A bulk donor with Rashba coupling, in a Zeeman field

In effective atomic units, H = ½p² + 0.4(σ_xp_y − σ_yp_x) − 0.05σ_z − 1/r, with Pauli matrices σ. Enclose E, the second level with J_z = L_z + σ_z/2 = 1/2 and even parity in z, in the 3D continuum.

Bounds, including intermediate ones, are rounded outwards (lower ones down, upper ones up). Gaps and percentages come from the printed numbers.

Without the attraction, H₀ has the lowest band ½p² − √((0.4p_y)² + (0.4p_x)² + 0.05²). At its minimum the spin makes an angle with the field whose cosine is 0.3125, and the energy is E₀ = −0.4²/2 − 0.05²/0.32 ≈ −0.08781.

Giving 0.275p² to the attraction puts its second level in this sector, n = 2, at −0.125/0.55. Then the band of H₀ − 0.275p² starts at −0.4²/0.9 − 0.45·0.05²/0.32 ≥ −0.1813. Together, E ≥ −0.4086.

To prove E ≥ ε, show that H − ε has at most one negative eigenvalue. For a share t of the kinetic energy, write H − ε = [t(p² + λ²)/2 − 1/r] + W. The bracket is diagonal in the Sturmians, which are Coulomb functions with the common exponent λ and ⟨1/r⟩ = 1. Its entries are tλn − 1, with n = radial nodes + ℓ + 1, so only the first few are negative. If W ≥ 0, then W ≥ WP(PWP)⁻¹PW for any projector P (Aronszajn), and with P on a few Sturmians that leaves a finite matrix.

Now P takes all Sturmians with n ≤ N. The upper bound is Rayleigh–Ritz's in the same shells, with its own λ, and both are checked in interval arithmetic.
N | functions | λ | t | lower | upper | gap/binding | seconds, given λ
2 | 3 | 0.7 | 0.56 | −0.324 | −0.175 | 0.87 | 0.009
3 | 6 | 0.75 | 0.44 | −0.276 | −0.245 | 0.18 | 0.009
5 | 15 | 0.75 | 0.418 | −0.25973 | −0.25869 | 0.0061 | 0.01
7 | 28 | 0.75 | 0.417 | −0.2592641 | −0.259239 | 1.5e-4 | 0.01
10 | 55 | 0.75 | 0.41 | −0.259254280 | −0.259254209 | 4.1e-7 | 0.01
With E₀ = −0.0878125, the binding energy obeys 0.171441709 ≤ E₀ − E ≤ 0.171441780, and relative gaps use its lower end. The earlier lower bound falls short of the best upper one by 87% (shared kinetic energy).

Keeping only the lowest angular momenta, at N = 7 and the same λ, with t searched afresh:
max ℓ | its weight in ψ at N = 10 (uncertified) | lower | upper
0 | 0.73185 | −0.323 | −0.174
1 | 0.22889 | −0.272 | −0.2509
2 | 0.03346 | −0.2620 | −0.2575
3 | 0.00496 | −0.25951 | −0.25902
4 | 7.3e-4 | −0.259296 | −0.259207

The best Ritz function's moments (uncertified) are ⟨1/r⟩ ≈ 0.296, ⟨r⟩ ≈ 4.58, ⟨σ_xp_y − σ_yp_x⟩ ≈ −0.424 and ⟨σ_z⟩ ≈ 0.532.

Other levels, bounded the same way:
sector | level | lower | upper | level − E ≥ | ≤
J_z = −1/2, even in z | 1 | −0.61319 | −0.61318 | −0.35394 | −0.35392
J_z = 3/2, even in z | 1 | −0.30982 | −0.30981 | −0.05057 | −0.05055
J_z = −3/2, even in z | 1 | −0.28869 | −0.28868 | −0.02944 | −0.02942
J_z = 1/2, even in z | 1 | −0.67645 | −0.67644 | −0.41720 | −0.41718

Varying the Zeeman field:
Zeeman field | E₀ | binding at least | at most
0 | −0.08 | 0.15959 | 0.15960
0.025 | −0.08195 | 0.16557 | 0.16558
0.05 | −0.08781 | 0.17144 | 0.17145
0.1 | −0.11125 | 0.17928 | 0.17929
0.2 | −0.2 | 0.16961 | 0.16962
So the binding energy isn't monotonic in it.